A trapped atom with Weyl spin–orbit coupling

A spin-½ particle in three continuum dimensions has H = ½p² + ½r² + σ·p + 0.1σ·L, with Pauli matrices σ and ħ = m = 1. Enclose E, the third level of total angular momentum J = 3/2.

Bounds, including intermediate ones, are rounded outwards (lower ones down, upper ones up). Relative gaps and percentages come from the printed numbers.

The oscillator states (n, ℓ) in this sector have ℓ = 1 or 2, and energy 2n + ℓ + 3/2. On them σ·L = 1 and −3. The term in σ·p joins (n, 1) to (n, 2), with the squared element (n + 5/2), and (n, 2) to (n + 1, 1), with (n + 1). The sector is a chain with energies aᵢ and bonds bᵢ from i to i + 1:
i | n, ℓ | aᵢ | bᵢ²
0 | 0, 1 | 2.6 | 2.5
1 | 0, 2 | 3.2 | 1
2 | 1, 1 | 4.6 | 3.5
3 | 1, 2 | 5.2 | 2
4 | 2, 1 | 6.6 | 4.5
5 | 2, 2 | 7.2 | 3
6 | 3, 1 | 8.6 | 5.5
7 | 3, 2 | 9.2 | 4
8 | 4, 1 | 10.6 | 6.5
9 | 4, 2 | 11.2 | 5
10 | 5, 1 | 12.6 | 7.5
11 | 5, 2 | 13.2 | 6
12 | 6, 1 | 14.6 | 8.5
13 | 6, 2 | 15.2 | 7

Cutting the chain gives upper bounds. For lower bounds, Cauchy–Schwarz trades each bond b of the tail for shifts −w and −b²/w of its two sites. If the tail then stays above ε, there are at most as many levels below ε as negative pivots dᵢ = aᵢ − ε − bᵢ²/dᵢ₊₁.

Keep 6 sites, with w alternating between 0.98 and 1.4 from b₅ on. Site 6 becomes 8.6 − 1.4 − 3/0.98 ≥ 4.13, and site 7 becomes 9.2 − 0.98 − 5.5/1.4 ≥ 4.29. Every two sites these rise by 0.98 and 1.3. At ε = 4.10:
  d₅ = 3.1 − 0.98 ≈ 2.12
  d₄ = 2.5 − 4.5/2.12 ≈ 0.3774
  d₃ = 1.1 − 2/0.3774 ≈ −4.20
  d₂ = 0.5 + 3.5/4.20 ≈ 1.33
  d₁ = −0.9 − 1/1.33 ≈ −1.65
  d₀ = −1.5 + 2.5/1.65 ≈ 0.015
With two negative pivots, E ≥ 4.10. The plain cut at ε = 4.28 has
  d₅ = 2.92
  d₄ = 2.32 − 4.5/2.92 ≈ 0.778904
  d₃ = 0.92 − 2/0.778904 ≈ −1.64771
  d₂ = 0.32 + 3.5/1.64771 ≈ 2.44416
  d₁ = −1.08 − 1/2.44416 ≈ −1.48914
  d₀ = −1.68 + 2.5/1.48914 ≈ −0.0012
With three negative pivots, E ≤ 4.28.

Keep 12 sites, with w alternating between 0.63 and 0.82 from b₁₁ on. Site 12 becomes 14.6 − 0.82 − 6/0.63 ≥ 4.2561904, and site 13 becomes 15.2 − 0.63 − 8.5/0.82 ≥ 4.2041463. Every two sites these rise by 0.41 and 0.78. At ε = 4.1155623:
  d₁₁ = 9.0844377 − 0.63 ≈ 8.4544377
  d₁₀ = 8.4844377 − 7.5/8.4544377 ≈ 7.5973296195
  d₉ = 7.0844377 − 5/7.5973296195 ≈ 6.42631172016
  d₈ = 6.4844377 − 6.5/6.42631172016 ≈ 5.47297104805
  d₇ = 5.0844377 − 4/5.47297104805 ≈ 4.35357324541
  d₆ = 4.4844377 − 5.5/4.35357324541 ≈ 3.22110762836
  d₅ = 3.0844377 − 3/3.22110762836 ≈ 2.15308105312
  d₄ = 2.4844377 − 4.5/2.15308105312 ≈ 0.39440955476
  d₃ = 1.0844377 − 2/0.39440955476 ≈ −3.9864333676
  d₂ = 0.4844377 + 3.5/3.9864333676 ≈ 1.3624155005
  d₁ = −0.9155623 − 1/1.3624155005 ≈ −1.6495527747
  d₀ = −1.5155623 + 2.5/1.6495527747 ≈ 0.0000000017
With two negative pivots, E ≥ 4.1155623. The plain cut at ε = 4.1155645 has
  d₁₁ = 9.0844355
  d₁₀ = 8.4844355 − 7.5/9.0844355 ≈ 7.6588476
  d₉ = 7.0844355 − 5/7.6588476 ≈ 6.43159577
  d₈ = 6.4844355 − 6.5/6.43159577 ≈ 5.473799846
  d₇ = 5.0844355 − 4/5.473799846 ≈ 4.353681707
  d₆ = 4.4844355 − 5.5/4.353681707 ≈ 3.221136901
  d₅ = 3.0844355 − 3/3.221136901 ≈ 2.153087317
  d₄ = 2.4844355 − 4.5/2.153087317 ≈ 0.394413435
  d₃ = 1.0844355 − 2/0.394413435 ≈ −3.9863857
  d₂ = 0.4844355 + 3.5/3.9863857 ≈ 1.3624238
  d₁ = −0.9155645 − 1/1.3624238 ≈ −1.6495505
  d₀ = −1.5155645 + 2.5/1.6495505 ≈ −0.00000011
With three negative pivots, E ≤ 4.1155645.

In exact arithmetic, with gaps relative to the oscillator energy 1:
sites | first w | lower | upper | relative gap | seconds
3 | 2.3 | 2.4 | 5.4 | 3.0 | 0.03
4 | 1.6 | 3.3 | 4.7 | 1.4 | 0.03
5 | 2.5 | 3.95 | 4.48 | 0.53 | 0.03
6 | 0.98 | 4.10 | 4.28 | 0.18 | 0.03
8 | 0.76 | 4.114 | 4.128 | 0.014 | 0.03
10 | 0.66 | 4.11556 | 4.11581 | 2.5e-4 | 0.04
12 | 0.63 | 4.1155623 | 4.1155645 | 2.2e-6 | 0.04
15 | 0.79 | 4.11556233691 | 4.11556233762 | 7.1e-10 | 0.04

The eigenstate's weights on sites 0 to 11 are about 0.1721, 0.1581, 0.0852, 0.0188, 0.2412, 0.2342, 0.0677, 0.0196, 0.0026, 4.1e-4, 3.6e-5 and 3.7e-6 (uncertified). Second-order perturbation theory from site 2 gives 4.6 + 1/1.4 − 3.5/0.6 ≈ −0.519, which is below the best lower bound by 463% of 1.

The lowest level at four values of J:
J | without σ·p | lower | upper
1/2 | 1.5 | 0.44583 | 0.44584
3/2 | 2.6 | 1.11755 | 1.11756
5/2 | 3.7 | 1.84310 | 1.84311
7/2 | 4.8 | 2.60045 | 2.60046
Of these, J = 1/2 is the lowest.